Bounds on the spin states of a ligand-bridged chain of three spin-1/2 ions, with a hole

The cluster has five orbitals and six electrons, with model parameters in eV:
- ions A, B and C: orbital d₁ at ε = −3; U = 6
- ligands L and M: orbital p at ε = −3; U = 3
Each atom has Σ εᵢnᵢ + U Σ nᵢ↑nᵢ↓. The hopping −t Σσ (c†ᵢσ cⱼσ + h.c.) has t = 1.5 for A(d₁)–L(p), B(d₁)–L(p), B(d₁)–M(p) and C(d₁)–M(p).

E(S) is this finite model's lowest energy with total spin S, measured from −15 eV, the rounded minimum without hopping. Which spin is lowest, and how much of the Hilbert space does a proof need?

Bounds are rounded outwards (lower ones down, upper ones up, after a tiny safety margin that can shift even round values). Differences and percentages come from the printed numbers.

Write n(s) for an atom with n electrons and spin s. The atomic multiplets used below are
- A, B and C: 0(0) at 0; 1(1/2) at −3; 2(0) at 0
- L and M: 0(0) at 0; 1(1/2) at −3; 2(0) at −3

Sort the states of spin S into classes by the multiplet on each atom, merging classes that differ by a symmetry of the bond pattern. If a state's parts have lengths xₖ, then ⟨H⟩ ≥ Σ fₖxₖ² − 2Σ τₖₗxₖxₗ, where fₖ is class k's atomic energy and τₖₗ, for l < k, is the norm of the hopping between two classes. So this comparison matrix's lowest eigenvalue bounds E(S) from below. The matrix has 25 classes for S = 0, 19 classes for S = 1 and three classes for S = 2, of which the table lists the main ones.

class | A L B M C | f | τ to earlier rows, S = 0 | τ to earlier rows, S = 1 | τ to earlier rows, S = 2 | x² at the bound, S = 0 | true weight
1 | 1(1/2) 2(0) 1(1/2) 1(1/2) 1(1/2) | 0 | – | – | – | 0.481 | 0.489
2 | 1(1/2) 1(1/2) 2(0) 1(1/2) 1(1/2) | 3 | 2.12 to 1 | 2.12 to 1 | 2.12 to 1 | 0.090 | 0.103
3 | 1(1/2) 2(0) 0(0) 2(0) 1(1/2) | 3 | 3.00 to 1 | 3.00 to 1 | no such state | 0.097 | 0.085
4 | 1(1/2) 2(0) 1(1/2) 2(0) 0(0) | 3 | 2.12 to 1 | 2.12 to 1 | no such state | 0.062 | 0.062
5 | 2(0) 1(1/2) 1(1/2) 1(1/2) 1(1/2) | 3 | 1.50 to 1 | 1.50 to 1 | 1.50 to 1 | 0.098 | 0.096
6 | 1(1/2) 1(1/2) 2(0) 2(0) 0(0) | 6 | 3.00 to 2, 1.50 to 4 | 2.12 to 2, 1.50 to 4 | no such state | 0.019 | 0.022
7 | 1(1/2) 2(0) 2(0) 0(0) 1(1/2) | 6 | 2.12 to 1 | 2.12 to 1 | no such state | 0.024 | 0.020
8 | 2(0) 0(0) 1(1/2) 2(0) 1(1/2) | 6 | 2.12 to 1 | 2.12 to 1 | no such state | 0.037 | 0.034
9 | 2(0) 1(1/2) 0(0) 2(0) 1(1/2) | 6 | 2.12 to 3, 2.12 to 5, 1.50 to 8 | 2.12 to 3, 2.12 to 5, 1.50 to 8 | no such state | 0.025 | 0.022
10 | 2(0) 1(1/2) 1(1/2) 2(0) 0(0) | 6 | 1.50 to 4, 2.12 to 5 | 1.50 to 4, 2.12 to 5 | no such state | 0.014 | 0.014
11 | 2(0) 2(0) 0(0) 1(1/2) 1(1/2) | 6 | 2.12 to 5 | 2.12 to 5 | no such state | 0.006 | 0.005
12 | 2(0) 0(0) 2(0) 1(1/2) 1(1/2) | 9 | 3.00 to 2, 2.12 to 5, 1.50 to 8 | 2.12 to 2, 2.12 to 5, 1.50 to 8 | no such state | 0.022 | 0.023
13 | 2(0) 1(1/2) 1(1/2) 0(0) 2(0) | 9 | 2.12 to 5, 1.50 to 8 | 2.12 to 5, 1.50 to 8 | no such state | 0.007 | 0.007
14 | 2(0) 1(1/2) 2(0) 0(0) 1(1/2) | 9 | 2.12 to 5, 1.50 to 7 | 2.12 to 5, 1.50 to 7 | no such state | 0.005 | 0.004
the rest | … | … | … | … | … | 0.013 | 0.014

With their entries unrounded, the whole matrices' lowest eigenvalues are at least −4.766, −4.569 and −1.501. Next, keep all states below a cut in f. Alone they give an upper bound. Keeping their coupling to the rest, whose own block is replaced by floors from its comparison matrix, gives a lower bound. For S = 0 the cuts keep 4, 13 and 43 of 50 states. The last row is a verified diagonalization, and the others took 0.3 s in all.

method | E(0) | E(1) | E(2)
classes by charge alone | ≥ −4.766 | ≥ −4.569 | ≥ −1.501
classes by multiplet | ≥ −4.766 | ≥ −4.569 | ≥ −1.501
cut at 1 eV | [−4.766, 0.001] | [−4.569, 0.001] | [−1.501, 0.001]
cut at 6 eV | [−4.641, −2.932] | [−4.102, −2.917] | [−1.501, −1.499]
cut at 10 eV | [−4.210, −4.138] | [−3.928, −3.927] | [−1.501, −1.499]
all states | [−4.2099, −4.2098] | [−3.9273, −3.9272] | [−1.5001, −1.4999]

For S = 0 the multiplet bound misses the last row's upper end by 0.5562 eV, or 13% of |E(0)|, which measures the gain from hopping. Making the true state's couplings between classes all negative changes nothing, so the slack comes from its parts not attaining the norms and floors. The ground state is a singlet, and the triplet is 282.5 to 282.7 meV higher. Given its upper bound, the rows down to the cut at 6 eV already exclude the other spins shown.

With every hopping scaled, the bound by multiplet and a numerical eigenvector give these brackets.

factor | E(0) | E(1) | E(2) | width/|E(0)|
0.25 | [−0.474, −0.399] | [−0.471, −0.393] | [−0.13459, −0.13458] | 19%
0.5 | [−1.612, −1.381] | [−1.582, −1.339] | [−0.48432, −0.48431] | 17%
1.5 | [−8.446, −7.623] | [−7.958, −6.887] | [−2.67583, −2.67582] | 11%
2 | [−12.363, −11.317] | [−11.508, −10.004] | [−3.90833, −3.90832] | 9.2%